A moment hierarchy for spins 5/2 on a ring of 20 with third-neighbour bonds

All 20 sites have spin s = 5/2. H = Σ J Sᵢ·Sⱼ over 40 bonds:
J = 3 on the path 1–2–…–20, 1–20
J = 2 on 1–4, 1–18, 2–5, 2–19, 3–6, 3–20, 4–7, 5–8, 6–9, 7–10, 8–11, 9–12, 10–13, 11–14, 12–15, 13–16, 14–17, 15–18, 16–19, 17–20
It has 3.7×10¹⁵ states and 40 site symmetries. Enclose its ground-state energy E₀.

Bounds are rounded outwards (lower ones down, upper ones up). Gaps and percentages come from the printed bounds.

Luttinger–Tisza. The matrix J has det(x − J) = x²(x + 10)(x − 10)(x² − 5x + 5)²(x² + 5x + 5)²(x⁴ − 65x² + 5)². Its lowest eigenvalue is −10, so J + μ ⪰ 0 for μ = 10. Then H + ½Σ μSᵢ² is a sum of squares, and E₀ ≥ −½Σ μ s(s+1) = −½(20×10×8.75) ≥ −875.00. With s² instead, unentangled states have ⟨H⟩ ≥ −625.00.

Or split H into solvable pieces and their symmetry images, and add up the minima. S(A) sums the spins on the sites A:
  0.5 S₁·S(2,4,18,20) ≥ −0.5×(5/2)×(10 + 1) = −13.75 [20 images]
  0.5 S(1,3)·S(2,4,20) ≥ −0.5×5×(15/2 + 1) = −21.25 [20 images]
Pairs in several pieces get their full J: 6×0.5 = 3 on 1–2; 4×0.5 = 2 on 1–4 (and pairs equivalent by symmetry). So E₀ ≥ −20×13.75 − 20×21.25 = −700. Luttinger–Tisza's optimum would make 0.5 S(1,3)·S(2,4,20) ≈ −26.2, below its minimum.

Matrix-product states of spin 0 keeping 10, 30, 100 and 300 multiplets (59 s) certify E₀ ≤ −668.60, −674.31, −675.10 and −675.131. From below, minimize ⟨H⟩ over moments that obey ⟨O†O⟩ ≥ 0 for O in a growing span of operators, and two commutator conditions that any ground state meets. Quadratics are Sᵢ·Sⱼ, Sᵢ×Sⱼ and the symmetric traceless tensors SᵢᵃSⱼᵇ (also with i = j). Gaps are relative to the best trial energy, −675.131:
  the identity and the 20 spins, which is Luttinger–Tisza with the best μ (10 moments, <0.1 s): E₀ ≥ −875.00, gap 30%
  + quadratics on the 40 bonds (117 moments, 0.1 s): E₀ ≥ −678.40, gap 0.48%
  + quadratics on 100 pairs within distance 2 (380 moments, 0.6 s): E₀ ≥ −676.67, gap 0.23%
  + quadratics on all 190 pairs (540 moments, 2 s): E₀ ≥ −675.86, gap 0.11%
  + ⟨[H, Sᵢ·Sⱼ×Sₖ]⟩ = 0 (540 moments, 2 s): E₀ ≥ −675.84, gap 0.11%
  + ⟨[O†, [H, O]]⟩ ≥ 0 (540 moments, 6 s): E₀ ≥ −675.65, gap 0.077%
  + Sᵢ(Sⱼ·Sₖ) and Sᵢ·Sⱼ×Sₖ on connected sites (3161 moments, 36 s): E₀ ≥ −675.193, gap 0.0092%
So −33.7597 ≤ E₀/20 ≤ −33.7565. Entanglement gains at least −625 + 675.131 = 50.131, and the enclosure's width, 0.062, is 0.12% of that.

The quadratics gain 199.14 in reaching −675.86. That bound falls to −690.88 (8% of the gain lost) without Sᵢ·Sⱼ, falls to −808.09 (66% of the gain lost) without Sᵢ×Sⱼ and barely changes without the tensors.

Uncertified mean ⟨Sᵢ·Sⱼ⟩ in the last relaxation (trial state in brackets), for 160 of the 190 pairs:
  distance 1: −6.91 (−6.91) on 20 pairs like 1–2, −6.51 (−6.51) on 20 pairs like 1–4
  distance 2: 6.15 (6.15) on 20 pairs like 1–3, 5.94 (5.94) on 20 pairs like 1–5, 5.73 (5.73) on 20 pairs like 1–7
  distance 3: −5.85 (−5.85) on 20 pairs like 1–6, −5.70 (−5.70) on 20 pairs like 1–8
  distance 4: 5.60 (5.60) on 20 pairs like 1–9
The pieces' gap of 3.7% arises as the trial state's unrounded correlations give 0.5 S₁·S(2,4,18,20) ≈ −13.42 against −13.75 and 0.5 S(1,3)·S(2,4,20) ≈ −20.33 against −21.25.

With ⟨H⟩ at most the trial energy, quadratics and commutators certify that in any ground state ⟨Sᵢ·Sⱼ⟩, averaged over the 20 pairs like 1–4, is in [−6.54, −6.48], below the unentangled limit −6.25. Likewise S(S+1) ≤ 1.1, so the total spin is 0. As no loop is frustrated, Lieb–Mattis agrees.